Two qubits, and one mode with transverse coupling

With Pauli matrices X, Y, Z and an untruncated oscillator a, in units of a's quantum,
H = 0.5(Z₁ + Z₂) + a†a + (0.5X₁ + 0.25X₂)(a + a†).
Bound the ground energy E from below, by sums of squares and by constraints on the ground state's moments.

Bounds are rounded outwards (lower ones down, upper ones up). Gaps and percentages come from the printed numbers.

H is real and commutes with Z₁Z₂(−1)^(a†a). A Ritz state with up to 8 quanta gives E ≤ −1.19113730, which is S ≈ 0.191 below the uncoupled level at −1.000. Dropping the square A†A with A = 0.5X₁ + 0.25X₂ + a leaves −0.3125 + 0.5(Z₁ + Z₂) − 0.25X₁X₂, so E ≥ −1.3433, a gap of 0.80 S.

Any other squares A†A may be dropped too, if what remains acts on the qubits alone. Letting A combine a, a† and qubit operators of the same symmetry gives −1.2004, closing 94% of that gap. Further terms in A, the best pair first, with the runners-up in brackets:
X₁X₂a and X₁X₂a†: −1.191219, 99.9% closed (in their place, the pair with Z₁a would reach about −1.192253 and that with Z₁Z₂a −1.192828).

Pruned and rounded, such a certificate is H = R + Σ Qᵢⱼvᵢ†vⱼ, with Q positive semidefinite and given by its lower triangle:
v = (X₁, iY₁, X₂, iY₂, Z₁X₂, a, a†),
Q = [0.326; −0.198, 0.176; 0.135, −0.101, 0.183; −0.073, 0.071, −0.139, 0.114; 0.026, −0.04, 0.028, −0.025, 0.015; 0.408, −0.103, 0.171, −0.064, −0.03, 0.927; 0.092, −0.103, 0.079, −0.064, 0.03, 0, 0.073].
Expanding reproduces H's terms with oscillators, here up to adjoints:
X₁a: 0.408 + 0.092 = 0.5
X₂a: 0.171 + 0.079 = 0.25
a†a: 0.927 + 0.073 = 1
iY₁a: 0.103 − 0.103 = 0
iY₂a: 0.064 − 0.064 = 0
Z₁X₂a: −0.03 + 0.03 = 0
What remains is R = −0.887 + 0.048Z₁ + 0.222Z₂ − 0.19X₁X₂ − 0.142Y₁Y₂ − 0.05Z₁Z₂, whose lowest eigenvalue gives E ≥ −1.212. This short version closes 86% of the first gap.

Allowing every A that is linear in the oscillator is the same as minimizing ⟨H⟩ over moments of degree 2 with all ⟨A†A⟩ ≥ 0, and gives −1.19113753. An eigenstate also has ⟨[H, O]⟩ = 0.
A ground state has ⟨O†[H, O]⟩ ≥ 0 as well, since O cannot lower its energy. One case limits the fourth moment:
O = a²: ⟨X₁a†²a + 0.5X₂a†²a + 2a†²a²⟩ ≤ 0.

In the table O runs over the products whose commutator fits the degree, and ⟨Oᵢ†[H, Oⱼ]⟩ is a positive matrix.
constraints | moments | lower bound | gap/S | time
degree 2: squares | 27 | −1.19113753 | 1.2e-6 | 10 ms
and [H, O] | 27 | −1.19113744 | 7.3e-7 | 10 ms
and O†[H, O] | 27 | −1.19113743 | 6.8e-7 | 40 ms
degree 4: squares alone | 65 | −1.19113753 | 1.2e-6 | 20 ms
and O†[H, O] for O = a² | 65 | −1.19113743 | 6.8e-7 | 30 ms
and [H, O] | 65 | −1.19113737 | 3.7e-7 | 30 ms
and O†[H, O] | 65 | −1.19113732* | 1.0e-7 | 90 ms
*Proved, but the solver was too inaccurate to tell whether these constraints give more.
Squares of degree 4 alone gain nothing, as their quartic terms cannot cancel. The solver's residuals are bounded with the ground state's ‖aᵏψ‖ ≤ 0.75ᵏ, which follows from taking those powers for O. Maximizing ⟨H⟩ under the last row's constraints gives E ≤ −1.1911373 with no trial state.

With ⟨H⟩ held below the Ritz bound, the sixth row encloses these moments of the equal mixture of ground states:
moment | first row's optimum (uncertified) | proved
⟨Z₁⟩ | −0.829 | [−0.8294, −0.8293]
⟨Z₂⟩ | −0.927 | [−0.9275, −0.9274]
⟨X₁a⟩ | −0.348 | [−0.3483, −0.3482]
⟨X₂a⟩ | −0.240 | [−0.2398, −0.2397]
⟨a²⟩ | 0.234 | [0.2340, 0.2341]
⟨a†a⟩ | 0.155 | [0.1553, 0.1554]